Density-matrix bounds for GeAs as its bond stretches, (7e, 7o)

The bond length is set to r = 1.8, 2.14, 2.6, 3.1, 3.6, 4.3 and 5.3 Å. At each point H is the Coulomb Hamiltonian of 7 electrons in the 7 natural orbitals of a ²A₁ CASSCF/cc-pVDZ solution, with 29 inner orbitals (15 a₁, 2 a₂, 6 b₁, 6 b₂) kept full. The orbitals are instead those of ²B₁ at 2.6, 3.1, 3.6, 4.3 and 5.3 Å. This finite model is defined by its integrals in double precision, and its lower bounds say nothing about the continuum.

Orbitals at 2.14 Å (C2v labels; main atomic weights):
1 (a₁): mixed σ; Ge 4s 54%, As 4p 24%
2 (b₁), 3 (b₂): π; As 4p 61%, Ge 4p 38%
4 (a₁): σ; Ge 4p 45%, As 4p 37%
5 (b₁), 6 (b₂): π*; Ge 4p 61%, As 4p 38%
7 (a₁): σ*; Ge 4p 37%, As 4p 31%, non-valence 13%

E(r) is H's lowest doublet eigenvalue, in millihartree (mEh) from −4309.449 hartree. The correlation energy will mean its depth below Φ, the high-spin determinant of these orbitals with most weight in that state. How do the lower bounds hold up along this path, and what do they prove about its shape?

Energy bounds are rounded outwards (lower ones down, upper ones up). The gaps and percentages that follow come from the printed numbers.

⟨H⟩ is linear in the one- and two-electron density matrices (the moments), so its minimum under conditions that every state obeys is a lower bound, here certified in interval arithmetic. The minimizing moments are called the optimum. With annihilators a, occupations n = a†a and their total N, ⟨B†B⟩ ≥ 0 for any linear combination B of monomials aa (D), a†a† (Q) or a†a (G). For aaa (T1) or a†aa (T2), the three-electron terms cancel in ⟨B†B + BB†⟩ ≥ 0. With S_z = S = 1/2, the sum rules are ⟨X(N↑ − 4)⟩ = ⟨X(N↓ − 3)⟩ = ⟨XS₊⟩ = 0 for X = 1 or a†a.

Full CI gives the trial state Ψ, which is numerically exact, so the gaps below are the lower bounds' own slack.
r | state | natural occupations | weight of Φ | correlation energy | E ≤
1.8 Å | ²A₁ | 1.95 1.94 1.94 1.02 0.06 0.06 0.02 | 0.92 | 71.7 | 4.600
2.14 Å | ²A₁ | 1.95 1.90 1.90 1.02 0.10 0.10 0.03 | 0.88 | 89.4 | −89.392
2.6 Å | ²B₁ | 1.96 1.92 1.77 0.98 0.23 0.07 0.06 | 0.82 | 86.7 | −80.379
3.1 Å | ²B₁ | 1.96 1.81 1.42 1.00 0.58 0.19 0.04 | 0.55 | 129 | −45.165
3.6 Å | ²B₁ | 1.96 1.55 1.17 1.00 0.83 0.45 0.04 | 0.33 | 181 | −27.242
4.3 Å | ²B₁ | 1.97 1.26 1.05 1.00 0.95 0.74 0.03 | 0.19 | 246 | −19.959
5.3 Å | ²B₁ | 1.97 1.08 1.01 1.00 0.99 0.92 0.03 | 0.14 | 305 | −18.323
At 3.1 Å, 3.6 Å, 4.3 Å and 5.3 Å, Φ is a poor reference. It may lie well above the Hartree–Fock determinant, which would make the relative gaps there look smaller.

Lower bounds, with each gap as a share of the correlation energy:
r | DQ | DQG | DQG+T1 | DQG+T1+T2
1.8 Å | −322 (456%) | −4.90 (13%) | 0.92 (5.1%) | 4.209 (0.55%)
2.14 Å | −541 (505%) | −105.77 (18%) | −96.77 (8.3%) | −90.327 (1.0%)
2.6 Å | −702 (717%) | −97.49 (20%) | −87.56 (8.3%) | −81.451 (1.2%)
3.1 Å | −863 (634%) | −57.17 (9.3%) | −50.20 (3.9%) | −46.168 (0.78%)
3.6 Å | −979 (526%) | −35.80 (4.7%) | −29.47 (1.2%) | −27.688 (0.25%)
4.3 Å | −1095 (437%) | −25.44 (2.2%) | −20.365 (0.17%) | −20.027 (0.028%)
5.3 Å | −1214 (392%) | −22.50 (1.4%) | −18.366 (0.014%) | −18.327 (0.0013%)
mean seconds | 0.1 | 0.3 | 0.6 | 3.5

Next is the DQG optimum, uncertified. An eigenvalue is the least value of a condition's mean square over B with coefficients of norm 1 (– if above −10⁻⁵). At 2.14 Å and 2.6 Å another doublet is so close that the optimum may resemble a mixture of states.
r | DQG gap | largest difference from Ψ's occupations | T1 eigenvalue | T2 eigenvalue | gap closed by T1
1.8 Å | 9.50 | 0.020 | −0.012 | −0.017 | 61%
2.14 Å | 16.378 | 0.24 | −0.024 | −0.029 | 55%
2.6 Å | 17.111 | 0.17 | −0.032 | −0.038 | 58%
3.1 Å | 12.005 | 0.043 | −0.027 | −0.037 | 58%
3.6 Å | 8.558 | 0.032 | −0.037 | −0.056 | 74%
4.3 Å | 5.481 | 0.044 | −0.039 | −0.063 | 93%
5.3 Å | 4.177 | 0.024 | −0.044 | −0.073 | 99%

At 2.14 Å, Ψ has the leading weights |2221000⟩ 0.876, |2021200⟩ 0.023, |2201020⟩ 0.023 (digits are occupations of that point's natural orbitals, in order). The DQG optimum violates T2, for example on orbitals 2 [π] and 5, 6 [π*]. For B = a†₆↑a₅↓a₂↓ (braces are anticommutators), {B†, B} = n₂↓n₅↓(1−n₆↑) + (1−n₂↓)(1−n₅↓)n₆↑ = n₆↑ + n₂↓n₅↓ − n₂↓n₆↑ − n₅↓n₆↑ has the mean 0.005 in Ψ, but −0.013 in that optimum. Alone, this inequality gives E ≥ −105.72, closing 0.3% of the gap.

That optimum also violates T1, for example on orbitals 2 [π] and 5 [π*]. For B = a₅↑a₂↓a₂↑, {B†, B} = n₂↑n₂↓n₅↑ + (1−n₂↑)(1−n₂↓)(1−n₅↑) = 1 − n₂↑ − n₂↓ − n₅↑ + n₂↑n₂↓ + n₂↑n₅↑ + n₂↓n₅↑ has the mean 0.005 in Ψ, but −0.008 in that optimum. Alone, this inequality gains next to nothing.

At 2.6 Å, where the DQG gap is largest in mEh, Ψ has the leading weights |2221000⟩ 0.815, |2201200⟩ 0.071, |2211100⟩ 0.031. The DQG optimum violates T1, for example on orbitals 4 [π] and 7 [π*]. For B = a₇↑a₄↓a₄↑, {B†, B} = n₄↑n₄↓n₇↑ + (1−n₄↑)(1−n₄↓)(1−n₇↑) = 1 − n₄↑ − n₄↓ − n₇↑ + n₄↑n₄↓ + n₄↑n₇↑ + n₄↓n₇↑ has the mean 0.004 in Ψ, but −0.018 in that optimum. Alone, this inequality gives E ≥ −97.35, closing 0.8% of the gap.

That optimum also violates T2, for example on orbitals 3, 4 [π] and 7 [π*]. For B = a†₃↓a₇↑a₄↑, {B†, B} = (1−n₃↓)n₄↑n₇↑ + n₃↓(1−n₄↑)(1−n₇↑) = n₃↓ − n₃↓n₄↑ − n₃↓n₇↑ + n₄↑n₇↑ has the mean 0.005 in Ψ, but −0.010 in that optimum. Alone, this inequality gives E ≥ −97.46, closing 0.2% of the gap.

At 5.3 Å, Ψ has the leading weights |2111110⟩ 0.162, |2221000⟩ 0.141, |2201200⟩ 0.136. The DQG optimum violates T1, for example on orbitals 2 [σ], 3 [π], 5 [π*] and 6 [σ*]. Take B₁ = a₆↓a₆↑a₅↓ and B₂ = a₆↓a₃↑a₂↓.
rounded mean of | Ψ | DQG
{B₁†, B₁} = n₅↓n₆↑n₆↓ + (1−n₅↓)(1−n₆↑)(1−n₆↓) = 1 − n₅↓ − n₆↑ − n₆↓ + n₅↓n₆↑ + n₅↓n₆↓ + n₆↑n₆↓ | 0.343 | 0.357
{B₂†, B₂} = n₂↓n₃↑n₆↓ + (1−n₂↓)(1−n₃↑)(1−n₆↓) | 0.164 | 0.064
{B₁†, B₂} = [n₆↓ + (1−n₆↓)]a†₅↓a†₆↑a₃↑a₂↓ = a†₅↓a†₆↑a₃↑a₂↓ | 0.224 | 0.184
In the last column the cross term's size exceeds the Cauchy–Schwarz limit √(0.357×0.064) = 0.151. For B = B₁ − 2B₂, ⟨B†B + BB†⟩ = 0.357 + 4×0.064 − 4×0.184 = −0.123, against 0.103 in Ψ. Alone, this 2×2 block gains next to nothing.

One point's lower bound and another's upper bound enclose E(5.3 Å) − E(2.14 Å), which the trial energies put at 71.069.
conditions | at least | at most | width over that
DQG | −22.50 − (−89.392) = 66.892 | −18.323 − (−105.77) = 87.447 | 29%
DQG+T1 | −18.366 − (−89.392) = 71.026 | −18.323 − (−96.77) = 78.447 | 10%
DQG+T1+T2 | −18.327 − (−89.392) = 71.065 | −18.323 − (−90.327) = 72.004 | 1.3%
DQG+T1 proves that 2.14 Å is the lowest of these points in this orbital space, whereas DQG cannot rule out 2.6 Å.